Weighted clusters for a Kitaev–Heisenberg-type model on a planar tiling (3.8²; 6.8²), K = (1, 1, 1), J = 1

Spins 1/2 with Pauli matrices σ = (X, Y, Z) sit on an infinite planar tiling with the polygons (3.8²; 6.8²) around its vertices. Its 2D cell has twelve sites (A1 to A6, B1 to B6), and B4(1,0) is B4 shifted by (1,0) cells. Each cell's 18 bonds form three symmetry classes:
class 1, K₁ = 1: x-bonds A1–A5, A3–A4; y-bonds A1–A6, A2–A3; z-bonds A2–A4, A5–A6 (making triangles)
class 2, K₂ = 1: x-bonds B1–B4(1,0), B3–B5(−1,0); y-bonds B1–B2, B3–B6; z-bonds B2–B5(0,−1), B4–B6(0,−1) (making hexagons)
class 3, K₃ = 1: x-bonds A2–B2, A6–B6; y-bonds A4–B4, A5–B5; z-bonds A1–B1, A3–B3 (making dimers)
H = Σ K σᵞᵢσᵞⱼ + J Σ σᵢ·σⱼ counts each bond once, with J = 1. Here γ is the bond's own axis. Bound the ground-state energy per site, e.

Bounds are rounded outwards (lower ones down, upper ones up). Unless stated otherwise, gaps and percentages come from the printed numbers.

Let k₁, k₂, k₃ be the means of ⟨σᵞσᵞ⟩ over each class and c₁, c₂, c₃ those of ⟨σ·σ⟩ over each class. Then e = 0.5 k₁ + 0.5 k₂ + 0.5 k₃ + 0.5 c₁ + 0.5 c₂ + 0.5 c₃. A symmetry that permutes the bonds' axes permutes X, Y and Z with them, by a rotation that includes time reversal if the permutation is odd. One bond is diagonal in Bell states, with levels −4, 0, 2, 2. Term by term, e ≥ −(3/2) × 4 = −6.0000.

Any state bounds e from above. These repeat a unit along the given cell vectors, perhaps with commuting or disjoint gates on top, so that interval arithmetic can evaluate them on the infinite lattice.
optimized unit | repeated by | e ≤
24 unentangled spins | (1,0) (1,−2) | −1.6815
24 spins with 36 commuting gates exp(−iθSᶻSᶻ), one a bond, in local axes | (1,0) (1,−2) | −2.4442
two 12-site clusters | (1,0) (1,−2) | −2.3809
two 12-site clusters joined by one 4-site and three 3-site gates | (1,0) (1,−2) | −2.5522

For Anderson's cluster bound, spread one cell's total couplings, 6 for k₁, 6 for k₂, 6 for k₃, 6 for c₁, 6 for c₂ and 6 for c₃, over the matching terms in a cluster, to make an operator W. Averaged over its symmetry copies, ⟨W⟩ = 12e in the ground state, so e ≥ λ/12 for its lowest eigenvalue λ. The weights can be tuned, and other terms added with weights that cancel over equivalent places, since neither changes that average. These are five of 35 clusters tried with tuned weights, each the best trade-off of bound and simplicity in its size range, except III, picked as a weaker contrast:
I, A1 with its three neighbours and four further sites: A1, B1, A5, A6, B2, B4(1,0), A2, A4(1,0)
II, A1 with its three neighbours and six further sites: A1, B1, A5, A6, B2, B4(1,0), A2, A4(1,0), B5(0,−1), B6(1,−1)
III, an octagon with two of its six neighbours: A1, A6, B6, B3, A3, A2, B2, B1, A4, A5
IV, A1 with its three neighbours and seven further sites: A1, B1, B2, B4(1,0), B5(0,−1), B6(1,−1), B3(1,−1), A5, A6, A2, A4(1,0)
V, B1 with its three neighbours and eight further sites: B1, A1, B2, B4(1,0), B5(0,−1), B6(1,−1), B3(1,−1), A3(1,−1), A5, A6, A2, A4(1,0)

The table has certified lower bounds on e, with the number of free weights in brackets. The gap is from a row's best bound to the best trial state's energy, relative to that energy's magnitude, 2.5522.
cluster | sites | bonds by class | equal weights | tuned weights | added pair terms | gap | seconds
I | 8 | 3+2+3 | −3.1573 | −2.8694 (4) | −2.8397 (13) | 11% | 0.2
II | 10 | 3+4+3 | −3.0602 | −2.8052 (6) | −2.7733 (30) | 8.7% | 1
III | 10 | 6+2+4 | −3.1956 | −3.1594 (2) | −3.1523 (8) | 24% | 0.5
IV | 11 | 3+6+3 | −3.2702 | −2.8039 (8) | −2.7695 (44) | 8.5% | 7
V | 12 | 3+6+4 | −3.0519 | −2.8032 (10) | −2.7653 (58) | 8.3% | 15
On V, tuned weights close 50% of the gap from −3.0519 and added pair terms 7.6%. The 8 sites of I beat the 10 of III by 0.3126.

Number the sites of II from 1 to 10. Each row's terms share its weight evenly.
for | terms | equal weight | mean in a ground state of that W | tuned weight
k₁ | 1–3, 1–4 | 4 | −0.150 | 5.7
k₁ | 3–4 | 2 | −0.977 | 0.3
k₂ | 2–5, 2–6 | 3 | −0.252 | 4.49
k₂ | 5–9, 6–10 | 3 | −0.554 | 1.51
k₃ | 1–2 | 2 | −0.890 | 4.91
k₃ | 5–7, 6–8 | 4 | −0.760 | 1.09
c₁ | 1–3, 1–4 | 4 | 0.011 | 4.43
c₁ | 3–4 | 2 | −2.953 | 1.57
c₂ | 2–5, 2–6 | 3 | −0.715 | 4.89
c₂ | 5–9, 6–10 | 3 | −1.504 | 1.11
c₃ | 1–2 | 2 | −2.648 | 3.84
c₃ | 5–7, 6–8 | 4 | −2.279 | 2.16
Equal weights let c₁ be −2.953 on 3–4 but 0.011 on the equivalent 1–3. Tuning gives these two terms the weights 1.6 and 2.2, and both means become −0.828 in a mixture of the tuned W's lowest states. With these rounded weights, interval Cholesky factorization proves W ≥ −33.6643, so e ≥ −2.8054. The table's −2.8052 comes from a separate certificate, with the weights tuned to seven decimals.

That optimum still tells apart operators that the lattice makes equivalent. Added terms equalize the sets (a), (b) and (c) in turn, each the best of up to four tried, using seven of the 24 further free weights.
set | added terms | mean just before its turn | weight
(a) | X₂X₉, Y₂Y₁₀ | 0.187 | −0.63
(a) | Z₅Z₆ | 0.210 | 0.32
(a) | Z₉Z₁₀ | 0.527 | 0.31
(b) | X₂X₁₀, Y₂Y₉ | 0.217 | 0.14
(b) | Z₂Z₉, Z₂Z₁₀ | 0.183 | −1.52
(b) | X₅X₆, Y₅Y₆ | 0.231 | 1.17
(b) | X₉X₁₀, Y₉Y₁₀ | 0.348 | 0.21
(c) | Z₁Z₅, Z₁Z₆ | 0.252 | −0.13
(c) | X₂X₇, Y₂Y₈ | 0.231 | −0.39
(c) | X₇X₉, Y₈Y₁₀ | 0.327 | 0.52
The twelve earlier weights are now 5.33, 0.67, 5.16, 0.84, 4.22, 1.78, 4.52, 1.48, 4.92, 1.08, 4.41, 1.59. With this rounding, W ≥ −33.5560, so e ≥ −2.7964, a gain of 0.009. With unrounded weights, the three steps bring 30%, 48% and 22% of the gain. The table's −2.7733 comes from a separate certificate, with all 30 free weights tuned to seven decimals.

The best lower bound is the table's entry for V with added pair terms, whose certificate isn't printed. So −2.7653 ≤ e ≤ −2.5522, which is 0.8707 to 1.0838 below the unentangled state's −1.6815. Diagonalizing 12 sites with periods (1,0) (0,1) gives an uncertified −2.5592.
uncertified mean | optimum of cluster V | best trial state | difference × coefficient in e
k₁ | −0.3972 | −0.3839 | 0.0067
k₂ | −0.4273 | −0.4236 | 0.0019
k₃ | −0.6562 | −0.5827 | 0.0368
c₁ | −0.8239 | −0.7131 | 0.0554
c₂ | −1.2020 | −1.1892 | 0.0064
c₃ | −2.0238 | −1.8118 | 0.1060
The last column adds up to 0.2132, which differs from cluster V's gap of 0.2131 owing to rounding.

Retuning cluster IV, without added terms, at other values of J gives these bounds, beside some of its uncertified means:
J | e ≥ | c₁ | c₂ | c₃
0.25 | −1.2914 | −0.71 | −1.25 | −1.95
0.5 | −1.7882 | −0.78 | −1.25 | −1.99
0.75 | −2.2940 | −0.81 | −1.25 | −2.01
1.25 | −3.3161 | −0.84 | −1.24 | −2.02
1.5 | −3.8296 | −0.85 | −1.24 | −2.03
2 | −4.8591 | −0.85 | −1.24 | −2.03
Used as a trial state at another J, the original ground state has energy e + (0.5 c₁ + 0.5 c₂ + 0.5 c₃)(J − 1), which can't be below that row's bound. Since e ≤ −2.5522, J = 2 gives 0.5 c₁ + 0.5 c₂ + 0.5 c₃ ≥ (−4.8591 + 2.5522)/1 ≥ −2.307 and J = 0.25 gives 0.5 c₁ + 0.5 c₂ + 0.5 c₃ ≤ (−1.2914 + 2.5522)/(−0.75) ≤ −1.681.